Certifying the spin gap of a C₁₂H₁₂ non-Kekulé diradical with one pentagon in the extended Hubbard model

The molecule is C₁₂H₁₂, with the SMILES [CH2]C(=C)C([CH2])=C1C=CC(C=C)=C1. Its 12 carbons, numbered in that order, have one π orbital each, and the 12 bonds are 1–2–3, 4–5, 6–7–8–9–10–11, 2–4, 4–6, 6–12 and 9–12. The Hamiltonian is H = −t Σ hᵢⱼ + U Σ nᵢ↑nᵢ↓ + V Σ (nᵢ − 1)(nⱼ − 1), where hᵢⱼ = Σσ (c†ᵢσ cⱼσ + h.c.) hops along a bond. Here t = 1, U = 4 and V = 1 on the bonds, so energies are in units of t.

For 12 π electrons in this finite lattice model, E(S) is the lowest energy with total spin S. Which spin lies lowest, and by how much?

Bounds are rounded outwards (lower ones down, upper ones up). Gaps and ratios come from the rounded numbers.

The Hückel levels are −2.3189, −1.8835, −1.3066, −0.8790, −0.5477, −0.3424, 0, 0.7118, 0.9303, 1.5270, 1.9286 and 2.1804, so 12 free electrons close a shell below a gap of 0.3424. Atom by atom, the frontier orbitals are (0.09, 0.03, 0.09, −0.17, −0.49, 0.40, 0.29, −0.30, −0.40, 0.15, 0.45, 0.01) at −0.3424 and (0.71, 0, −0.71, 0, 0, 0, 0, 0, 0, 0, 0, 0) at 0. The odd ring on atoms 6, 7, 8, 9 and 12 puts the graph outside Lieb's theorem. The table has the first four of the seven possible spins.

S | multiplets | free electrons | E(S) ≤ (Lanczos vector)
0 | 226,512 | −14.56 | −7.6120
1 | 382,239 | −14.21 | −7.5742
2 | 196,625 | −12.95 | −6.8945
3 | 44,044 | −11.15 | −5.9907

The trial states suggest Δ = E(1) − E(0) ≈ 0.0378, but a positive lower bound on Δ needs a lower bound on E(1) above −7.6120. We minimize ⟨H⟩ over moments for which ⟨A†B⟩ is a positive semidefinite matrix, and verify the dual solution in interval arithmetic. The sector enters as ⟨A†Z⟩ = 0 for Z = Σnᵢ − 12 and the total Sᶻ − S and S⁺, which annihilate a multiplet's top state. Moments are averaged over the symmetry (1↔3). Rung 0 draws A and B from 1, cᵢσ, nᵢ, nᵢ↑nᵢ↓, cᵢ↑cᵢ↓ and the spins Sᵢ, and each later rung adds a family, all together with adjoints, spin-rotated images and i ↔ j.

rung | added | moments | seconds | E(0) ≥ | E(1) ≥ | Δ ≥ | Δ ≤
0 | – | 413 and 758 | 0.7 | −14.1128 | −14.1122 | −6.5002 | 6.5386
1 | nᵢ↓cᵢ↑ on the 12 atoms | 580 and 1092 | 1.0 | −10.2464 | −9.9900 | −2.3780 | 2.6722
2 | c†ᵢσ cⱼσ′ and cᵢσ cⱼσ′ on the 12 bonds | 1271 and 2948 | 17 | −8.7942 | −8.5540 | −0.9420 | 1.2200
3 | Sᶻᵢcⱼ↑ + S⁻ᵢcⱼ↓ on the 12 bonds | 1836 and 4078 | 33 | −8.3210 | −8.1891 | −0.5771 | 0.7468

No rung proves Δ > 0: the last leaves 0.6149 between the bounds on E(1), which is 16 times the expected gap. The differences of each rung's two lower bounds, 0.2564, 0.2402 and 0.1319 from rung 1 on, are only estimates. At rung 1, a rotation-invariant mixture with only ⟨S²⟩ ≥ 2 has 580 moments and gives E(1) ≥ −10.2464, a loss of 0.2564. Keeping Sᶻ = 1 but dropping the condition on S⁺ gives −9.9900, with no loss at these digits.

Some uncertified moments at rung 3, beside the symmetry-averaged trial states', are:

moment | S = 0, optimum | S = 0, trial | S = 1, optimum | S = 1, trial
⟨Sᶻ₁⟩ | 0.000 | 0.000 | 0.291 | 0.294
⟨Sᶻ₂⟩ | 0.000 | 0.000 | −0.076 | −0.085
⟨Sᶻ₄⟩ | 0.000 | 0.000 | 0.014 | −0.034
⟨Sᶻ₅⟩ | 0.000 | 0.000 | 0.118 | 0.125
⟨Sᶻ₆⟩ | 0.000 | 0.000 | 0.056 | 0.152
⟨Sᶻ₇⟩ | 0.000 | 0.000 | 0.051 | 0.047
⟨Sᶻ₈⟩ | 0.000 | 0.000 | 0.047 | 0.007
⟨Sᶻ₉⟩ | 0.000 | 0.000 | 0.062 | 0.183
⟨h₁₂⟩ | 1.088 | 1.092 | 1.078 | 1.101
⟨h₂₄⟩ | 0.726 | 0.650 | 0.723 | 0.589
⟨h₄₅⟩ | 1.281 | 1.247 | 1.223 | 1.312
⟨h₄₆⟩ | 0.819 | 0.858 | 0.852 | 0.806
⟨h₆₇⟩ | 0.916 | 0.632 | 0.898 | 0.589
⟨h₆,₁₂⟩ | 1.046 | 0.984 | 1.029 | 1.111
⟨h₇₈⟩ | 1.232 | 1.458 | 1.227 | 1.458
⟨h₈₉⟩ | 0.905 | 0.573 | 0.890 | 0.620
electrons per orbital at −0.8790 | 1.785 | 1.748 | 1.770 | 1.761
electrons per orbital at −0.5477 | 1.548 | 1.706 | 1.519 | 1.702
electrons per orbital at −0.3424 | 1.256 | 1.038 | 1.209 | 1.048
electrons per orbital at 0.0000 | 0.978 | 1.000 | 1.002 | 1.000

For other values of V the first rungs give these lower bounds on Δ.

V | E(0) ≤ | E(1) ≤ | difference | rung 1 | rung 2
0 | −6.490 | −6.450 | 0.040 | −1.047 | −0.914
0.5 | −7.007 | −6.967 | 0.040 | −1.627 | −0.921
2 | −9.280 | −9.250 | 0.030 | −4.639 | −1.207
4 | −20.602 | −19.997 | 0.605 | −6.856 | −1.773